Temple's bound for Be₂LiHeH¹³⁺ as a piece of the diamond lattice

Nuclei 1–5, of charges 1, 3, 4, 2, 4, are fixed at (0,0,1), (1,1,0), (1,3,2), (2,2,1) and (3,1,2), in units of 1/√3. An electron in ℝ³, at distances r₁, …, r₅ from them, has H = −½Δ − 1/r₁ − 3/r₂ − 4/r₃ − 2/r₄ − 4/r₅ in atomic units. We enclose its ground energy E from a trial function's mean ⟨H⟩ and variance σ².

Bounds are rounded outwards (lower ones down, upper ones up), and gaps come from the printed numbers. Each basis's ⟨H⟩ and Eckart's numerator are rounded up, and ρ and Eckart's denominator down.

The point group Cs makes the sites within {3,5} equivalent. The distances, which the sums use unrounded, are
site | to 1 | to 2 | to 3 | to 4 | to 5 | others' charge/distance, summed | ⟨H⟩ in its 1s orbital
1 | 0 | 1 | 1.91 | 1.63 | 1.91 | 8.40 | −7.70
2 | 1 | 0 | 1.63 | 1 | 1.63 | 7.90 | −12.4
3 | 1.91 | 1.63 | 0 | 1 | 1.63 | 6.81 | −14.8
4 | 1.63 | 1 | 1 | 0 | 1 | 11.6 | −13.0

The ground state has no node, so the group leaves it unchanged, and all trial functions below are invariant too. If ρ is at most the next level of that symmetry, then ⟨(H−E)(H−ρ)⟩ ≥ 0, so E ≥ ⟨H⟩ − σ²/(ρ − ⟨H⟩) once ⟨H⟩ < ρ. Birman–Schwinger with N Sturmian shells on each of the 5 sites and a bounded tail certifies these floors under the first three such levels:
N | lowest | second | third | time
2 | −26.9 | −22.3 | −18.2 | 20 ms
4 | −18.4 | −14.5 | −12.9 | 30 ms
6 | −16.3 | −13.5 | −11.7 | 70 ms
8 | −15.8 | −13.2 | −11.4 | 0.3 s
11 | −15.50 | −13.05 | −11.22 | 2.3 s
So take ρ = −13.1.

As a first trial function u, add up
e^(−10r₂²);
e^(−1.2rᵢ²) + 10e^(−10rᵢ²) for i = 3,5;
2e^(−1.2r₄²) + 3e^(−10r₄²).
With T = −½Δ and V = T − H, normalized u has ⟨T⟩ = 5.81, ⟨V⟩ = 20.42, ‖Tu‖² = 120.6, 2⟨Tu,Vu⟩ = 392.0 and ⟨V²⟩ = 554.3. So ⟨H⟩ is in [−14.61, −14.60] and σ² = ‖Hu‖² − ⟨H⟩² ≈ 120.6 − 392.0 + 554.3 − 213.4, from unrounded integrals, is at most 69.6, which gives E ≥ −14.61 − 69.6/1.5 ≥ −61.1.

Now give each site Gaussians with exponents 0.25×2.5ʲ, j = 0–31 for s, 1–10 for p, 1–6 for d and 2–4 for f, and keep their combinations of that symmetry; the interval integrals take 6.8 s. Temple uses the Ritz vector, and Lehmann's bound is Temple's maximized over the basis, which grows in j or in angular momentum, whichever gives the smaller σ². The split is the percentage of σ² within 0.04 of a site, from 0.04 to 0.4, and beyond 0.4 (uncertified).
basis | size | ⟨H⟩ | σ² ≤ | split | Temple | Lehmann | its gap/(−E)
s, j≤3 | 16 | −14.44 | 38.2 | 40/51/9 | −43.0 | −33.2 | 122%
sp, j≤3 | 43 | −14.63 | 34.9 | 41/52/7 | −37.5 | −27.6 | 85%
spd, j≤3 | 85 | −14.65 | 36.2 | 42/51/7 | −38.1 | −27.5 | 84%
spdf, j≤3 | 123 | −14.70 | 38.1 | 43/50/7 | −38.6 | −27.3 | 82%
spdf, j≤6 | 223 | −15.32 | 39.7 | 89/11/<1 | −33.3 | −21.8 | 42%
spdf, j≤10 | 275 | −15.34 | 8.45 | 100/<1/<1 | −19.2 | −17.2 | 12%
spdf, j≤15 | 295 | −15.348 | 0.893 | 100/<1/<1 | −15.75 | −15.64 | 1.9%
spdf, j≤20 | 315 | −15.3484 | 0.0919 | 99/<1/1 | −15.390 | −15.387 | 0.25%
spdf, j≤25 | 335 | −15.34844 | 0.0105 | 88/3/9 | −15.3532 | −15.3530 | 0.030%
spdf, j≤31 | 359 | −15.348440 | 0.00190 | 34/18/48 | −15.34929 | −15.34920 | 0.0050%
In the last row Temple's bound is 0.00190/2.25 ≈ 0.00084 under ⟨H⟩, and beats the Sturmian floor −15.50.

Raising the top exponent from 232831 to 2.3×10⁷ divides σ² by 9.7 and lifts Temple's bound by 0.36, while the unrounded ⟨H⟩ moves by 1×10⁻⁷. A missing cusp costs variance in proportion to (charge × ψ)² at the site. The best ψ has |ψ| = 0.019 at {1}, |ψ| = 0.30 at {2}, |ψ| = 2.7 at {3,5} and |ψ| = 0.81 at {4}, which, counting every site, predicts shares of <1%, <1%, 99% and 1%; within 0.04 of the sites, the row spdf, j≤15 has <1%, <1%, 99% and 1%. In the row spdf, j≤6, Lehmann's vector cuts Temple's error, measured from −15.348440, 2.8-fold although only 60% of it is the wanted state; 32% is the last row's second Ritz state, at −13.0.

Leaving out some of the 359 functions moves the two unrounded bounds as follows:
left out | ⟨H⟩ rises by | Lehmann falls by
j>10 | 0.00013 | 1.8
exponents up to 0.625 | 4.2×10⁻⁵ | 0.00028
p | 0.017 | 0.15
d | 0.0014 | 0.015
f | 0.00018 | 0.0025
those on {1} | 1.4×10⁻⁵ | 0.00020
those on {2} | 0.0059 | 0.0040
those on {3,5} | 1.1 | 1.0
those on {4} | 0.039 | 0.078

The second level's floor from N = 2, −22.3, is under E itself and can't serve as ρ. With ρ = −14.5 from N = 4, Temple's last gap would be 0.0022 in place of 0.00084. Ignoring symmetry, ρ couldn't exceed the first excited level, about −14.788 (uncertified), which would widen the gap at least 4.0-fold. Lehmann's method with two levels under ρ = −11.3 gives E ≥ −15.34886. Its floor for the second level of this symmetry, with the second Ritz value, puts that level in [−12.95701, −12.95635], which is [2.3914, 2.3926] above E. By Eckart's inequality, at most (⟨H⟩ − E)/(ρ − E) ≤ 0.00042/2.24 ≤ 0.00019 of the last Ritz vector's squared norm lies outside the true state. Altogether −15.34886 ≤ E ≤ −15.34844.